Three spin-½ fermions on a ring with a lattice of two wells

Three spin-½ fermions (ħ = m = 1) move in the continuum on a ring of circumference 6, with −3 ≤ x ≤ 3, in the potential v(x) = −cos(πx/1.5). They have the Rydberg-dressed repulsion w(r) = 1/[1 + (r/2)⁶] along the chord r = (6/π)|sin(πΔx/6)|. E is the lowest doublet without flux. What does a flux Φ of half a quantum do?

Bounds, including those on w and one-particle levels, are rounded outwards (lower ones down, upper ones up). Tabulated gaps come from the printed numbers.

The lowest one-particle levels are:
Φ | orbital | free wavenumber | energy to first order in v | certified at least
0 | 1 | 0 | 0 + 0 | −0.211
0 | 2, 3 | ±(1/3)π | 0.548 + 0 ± 0.500 | −0.003, 0.984
0 | 4, 5 | ±(2/3)π | 2.193 + 0 ± 0 | 2.155, 2.365
½ | 1, 2 | ±(1/6)π | 0.137 + 0 ± 0 | −0.124, −0.124
½ | 3, 4 | ±(1/2)π | 1.234 + 0 ± 0 | 1.371, 1.371
Dropping w gives E ≥ −2 × 0.211 − 0.003 = −0.425, and w ≥ w(6/π) ≥ 0.568 for each of three pairs raises that to 1.279.

A preliminary trial state gives E ≤ 1.91. Bazley's inequality w ≥ P[P(w + c)⁻¹P]⁻¹P − c holds for any projection P and shift c > 0. If P keeps the orbital products with energy under the cutoff 1.91 + 3c, all others stay at or above 1.91, and a finite matrix gives the bound. Projected singly, the pairs in the orbitals (1,1,2), even or odd under exchange, would trade means for harmonic means:
pair | number | ⟨w⟩ | 1/⟨1/(w + 0.3)⟩ − 0.3
(1,1) even | 1 | 0.834 | 0.806
(1,2) odd | 1.5 | 0.829 − 0.152 ≈ 0.677 | 0.664
(1,2) even | 0.5 | 0.829 + 0.152 ≈ 0.981 | 0.978
First order is about −0.425 + 0.834 + 1.5 × 0.677 + 0.5 × 0.981 ≈ 1.915. The cutoff 2.81 keeps 16 doublets and gives 1.896. The best trial state's main configurations in the first eight orbitals have these uncertified weights.
orbitals | energy | in that matrix's lowest state | in the best trial state
(1,1,2) | −2 × 0.211 − 0.003 = −0.425 | 0.9976 | 0.9969
(1,2,5) | −0.211 − 0.003 + 2.365 = 2.151 | 0.0017 | 0.0017
(1,3,4) | −0.211 + 0.984 + 2.155 = 2.928 | left out | 0.0007
(2,3,3) | −0.003 + 2 × 0.984 = 1.965 | 0.0006 | 0.0006
all others | – | 0.0001 | 0.0001

Rayleigh–Ritz gives upper bounds, and gaps are relative to w's effect, 2.33.
c | cutoff | states | lower | upper | gap | time
0.3 | 2.81 | 16 | 1.896 | 1.910 | 0.60% | 30 ms
1 | 4.91 | 40 | 1.9051 | 1.9067 | 0.069% | 30 ms
3 | 10.91 | 121 | 1.906233 | 1.906256 | 0.00099% | 40 ms
7 | 22.91 | 382 | 1.9062469 | 1.9062476 | 3.0×10⁻⁵% | 0.096 s
So 1.9062469 ≤ E ≤ 1.9062476. Even without w, the enclosures of the orbital energies would leave a gap of 4.9×10⁻⁷. The trial state has ⟨Σw⟩ ≈ 2.32 and largest natural occupations 1.997, 0.999, 0.002, 0.001.

The same method encloses the other states.
state | bound without w | main orbitals and weight | lower | upper | minus E
lowest quartet at Φ = 0 | 0.770 | (1,2,3), over 99% | 3.1060895 | 3.1060911 | [1.1998419, 1.1998442]
lowest doublet at Φ = ½ | −0.372 | degenerate | 1.9623961 | 1.9624047 | [0.0561485, 0.0561578]
lowest quartet at Φ = ½ | 1.123 | degenerate | 3.4603884 | 3.4603901 | [1.5541408, 1.5541432]
The flux raises the ground state by between 0.0561485 and 0.0561578. The ground state is a doublet at both fluxes.

Other repulsions give:
w | ground state at Φ = 0 | at Φ = ½ | shift
0.1/[1 + (r/2)⁶] | doublet [−0.18958, −0.18957] | doublet [−0.13519, −0.13518] | [0.05438, 0.05440]
0.25/[1 + (r/2)⁶] | doublet [0.16079, 0.16080] | doublet [0.21570, 0.21571] | [0.05490, 0.05492]
0.5/[1 + (r/2)⁶] | doublet [0.74374, 0.74375] | doublet [0.79928, 0.79929] | [0.05553, 0.05555]
1.5/[1 + (r/2)⁶] | doublet [3.06473, 3.06474] | doublet [3.12094, 3.12095] | [0.05620, 0.05622]